A Schur complement for the spin-1/2 XXZ model on a graph of six sites and eight bonds

The bonds ⟨ij⟩ are 1–2, 1–3, 1–4, 2–5, 3–5, 4–5, 4–6, 5–6. H = Σ J [Δ SᵢᶻSⱼᶻ − SᵢˣSⱼˣ − SᵢʸSⱼʸ], in the sector whose total Sᶻ is N below its maximum. Enclose the lowest eigenvalue E₀ for
  (a) N = 3; J = 4; Δ = 1
  (b) N = 3; J = 4; Δ = 2
  (c) N = 3; J = 4 on 2–5, 3–5 and 8 elsewhere; Δ = 2

Bounds, including intermediate ones, are rounded outwards (lower ones down, upper ones up). Percentages come from the rounded numbers as printed.

(a) No off-diagonal element is positive, so by Perron–Frobenius some ground state is nonnegative and has every symmetry. Up to the site permutation (2 3), and flipping all spins, the amplitudes (with their weights) are ψ₁ on ↓↓↓↑↑↑ (2), ψ₂ on ↓↓↑↓↑↑ (4), ψ₃ on ↓↓↑↑↓↑ (4), ψ₄ on ↓↓↑↑↑↓ (4), ψ₅ on ↓↑↑↓↓↑ (2), ψ₆ on ↓↑↑↓↑↓ (2), ψ₇ on ↓↑↑↑↓↓ (2). The weight w counts the configurations that share an amplitude. H is symmetric for the squared norm Σ wψ², and ⟨H⟩ = Σ wψ(Hψ)/Σ wψ². On the amplitudes, H acts as
  (Hψ)₁ = 2ψ₁ − 4ψ₃ − 2ψ₇
  (Hψ)₂ = −2ψ₃ − 2ψ₄ − 2ψ₅ − 2ψ₇
  (Hψ)₃ = −2ψ₁ − 2ψ₂ − 2ψ₃ − 4ψ₄ − 2ψ₆
  (Hψ)₄ = −2ψ₂ − 4ψ₃ − 2ψ₄ − 2ψ₅ − 2ψ₇
  (Hψ)₅ = −4ψ₂ − 4ψ₄ − 4ψ₅ − 2ψ₆ − 2ψ₇
  (Hψ)₆ = −4ψ₃ − 2ψ₅ − 2ψ₇
  (Hψ)₇ = −2ψ₁ − 4ψ₂ − 4ψ₄ − 2ψ₅ − 2ψ₆ − 6ψ₇

Single out ψ₇, which has the lowest diagonal entry. Call its index a, and write Hₐₖ for the coefficient of ψₖ in (Hψ)ₐ. The block Q of the other amplitudes has no positive off-diagonal element. So for any positive vector u, it exceeds the diagonal matrix of the ratios dₖ = (Qu)ₖ/uₖ by a sum of squares. Eliminating those amplitudes then proves H ≥ E, if E is below every dₖ and Σₖ HₐₖHₖₐ/(dₖ − E) ≤ Hₐₐ − E. With u = (3, 4, 4, 5, 7, 4) the ratios are −10/3, −8, −25/2, −48/5, −72/7, −15/2, and E = −12.85 passes:
  4/(−10/3 + 12.85) + 8/(−8 + 12.85) + 8/(−48/5 + 12.85) + 4/(−72/7 + 12.85) + 4/(−15/2 + 12.85) ≤ 6.8389 ≤ −6 + 12.85 = 6.85.

For an upper bound, ψ = (3, 5, 5, 7, 9, 5, 12) has Hψ = (−38, −66, −64, −86, −118, −62, −154) and ⟨H⟩ = (−228 − 1320 − 1280 − 2408 − 2124 − 620 − 3696)/(18 + 100 + 100 + 196 + 162 + 50 + 288) = −5838/457 ≤ −12.7746. Second-order perturbation theory, Hₐₐ − Σₖ HₐₖHₖₐ/(Hₖₖ − Hₐₐ), gives −6 − 1/2 − 4/3 − 2 − 2 − 2/3 = −12.5, provably too high.

Hence −12.85 ≤ E₀ ≤ −12.7746, a gap of 1.1% of the trial energy's depth below the best unsymmetrized configuration (at −6). Numerically (uncertified) E₀ ≈ −12.7825, so the lower bound has 90% of the slack.

(b) Now
  (Hψ)₁ = 4ψ₁ − 4ψ₃ − 2ψ₇
  (Hψ)₂ = −2ψ₃ − 2ψ₄ − 2ψ₅ − 2ψ₇
  (Hψ)₃ = −2ψ₁ − 2ψ₂ − 4ψ₃ − 4ψ₄ − 2ψ₆
  (Hψ)₄ = −2ψ₂ − 4ψ₃ − 4ψ₄ − 2ψ₅ − 2ψ₇
  (Hψ)₅ = −4ψ₂ − 4ψ₄ − 8ψ₅ − 2ψ₆ − 2ψ₇
  (Hψ)₆ = −4ψ₃ − 2ψ₅ − 2ψ₇
  (Hψ)₇ = −2ψ₁ − 4ψ₂ − 4ψ₄ − 2ψ₅ − 2ψ₆ − 12ψ₇

Single out ψ₇. With u = (2, 3, 3, 4, 6, 3) the ratios are −2, −26/3, −44/3, −23/2, −41/3, −8, and E = −16.65 passes:
  4/(−2 + 16.65) + 8/(−26/3 + 16.65) + 8/(−23/2 + 16.65) + 4/(−41/3 + 16.65) + 4/(−8 + 16.65) ≤ 4.6318 ≤ −12 + 16.65 = 4.65.

For an upper bound, ψ = (3, 6, 5, 8, 13, 5, 22) has Hψ = (−52, −96, −80, −134, −214, −90, −362) and ⟨H⟩ = (−312 − 2304 − 1600 − 4288 − 5564 − 900 − 15928)/(18 + 144 + 100 + 256 + 338 + 50 + 968) ≤ −16.4866. Second-order perturbation theory gives −12 − 1/4 − 2/3 − 1 − 1 − 1/3 = −15.25, provably too high.

Hence −16.65 ≤ E₀ ≤ −16.4866, a gap of 3.6% of the trial energy's depth below the best unsymmetrized configuration (at −12). Numerically E₀ ≈ −16.4926, so the lower bound has 96% of the slack.

(c) Now
  (Hψ)₁ = 12ψ₁ − 4ψ₃ − 4ψ₇
  (Hψ)₂ = −4ψ₃ − 4ψ₄ − 2ψ₅ − 4ψ₇
  (Hψ)₃ = −2ψ₁ − 4ψ₂ − 8ψ₃ − 8ψ₄ − 4ψ₆
  (Hψ)₄ = −4ψ₂ − 8ψ₃ − 8ψ₄ − 4ψ₅ − 2ψ₇
  (Hψ)₅ = −4ψ₂ − 8ψ₄ − 12ψ₅ − 4ψ₆ − 4ψ₇
  (Hψ)₆ = −8ψ₃ − 4ψ₅ − 4ψ₆ − 4ψ₇
  (Hψ)₇ = −4ψ₁ − 8ψ₂ − 4ψ₄ − 4ψ₅ − 4ψ₆ − 20ψ₇

Single out ψ₇. With u = (1, …, 1) the ratios are 8, −10, −26, −24, −28, −16, and E = −30.59 passes:
  16/(8 + 30.59) + 32/(−10 + 30.59) + 8/(−24 + 30.59) + 16/(−28 + 30.59) + 16/(−16 + 30.59) ≤ 10.4570 ≤ −20 + 30.59 = 10.59.

With u = (5, 10, 11, 14, 21, 13) the ratios are 16/5, −71/5, −302/11, −162/7, −152/7, −224/13, and E = −28.26 passes:
  16/(16/5 + 28.26) + 32/(−71/5 + 28.26) + 8/(−162/7 + 28.26) + 16/(−152/7 + 28.26) + 16/(−224/13 + 28.26) ≤ 8.2430 ≤ −20 + 28.26 = 8.26.

For an upper bound, ψ = (3, 6, 6, 8, 13, 8, 21) has Hψ = (−72, −166, −174, −230, −360, −216, −596) and ⟨H⟩ = (−432 − 3984 − 4176 − 7360 − 9360 − 3456 − 25032)/(18 + 144 + 144 + 256 + 338 + 128 + 882) = −5380/191 ≤ −28.1675. Second-order perturbation theory gives −20 − 1/2 − 8/5 − 2/3 − 2 − 1 ≈ −25.767, provably too high.

Hence −28.26 ≤ E₀ ≤ −28.1675, a gap of 1.1% of the trial energy's depth below the best unsymmetrized configuration (at −20). Numerically E₀ ≈ −28.1826, so the lower bound has 84% of the slack.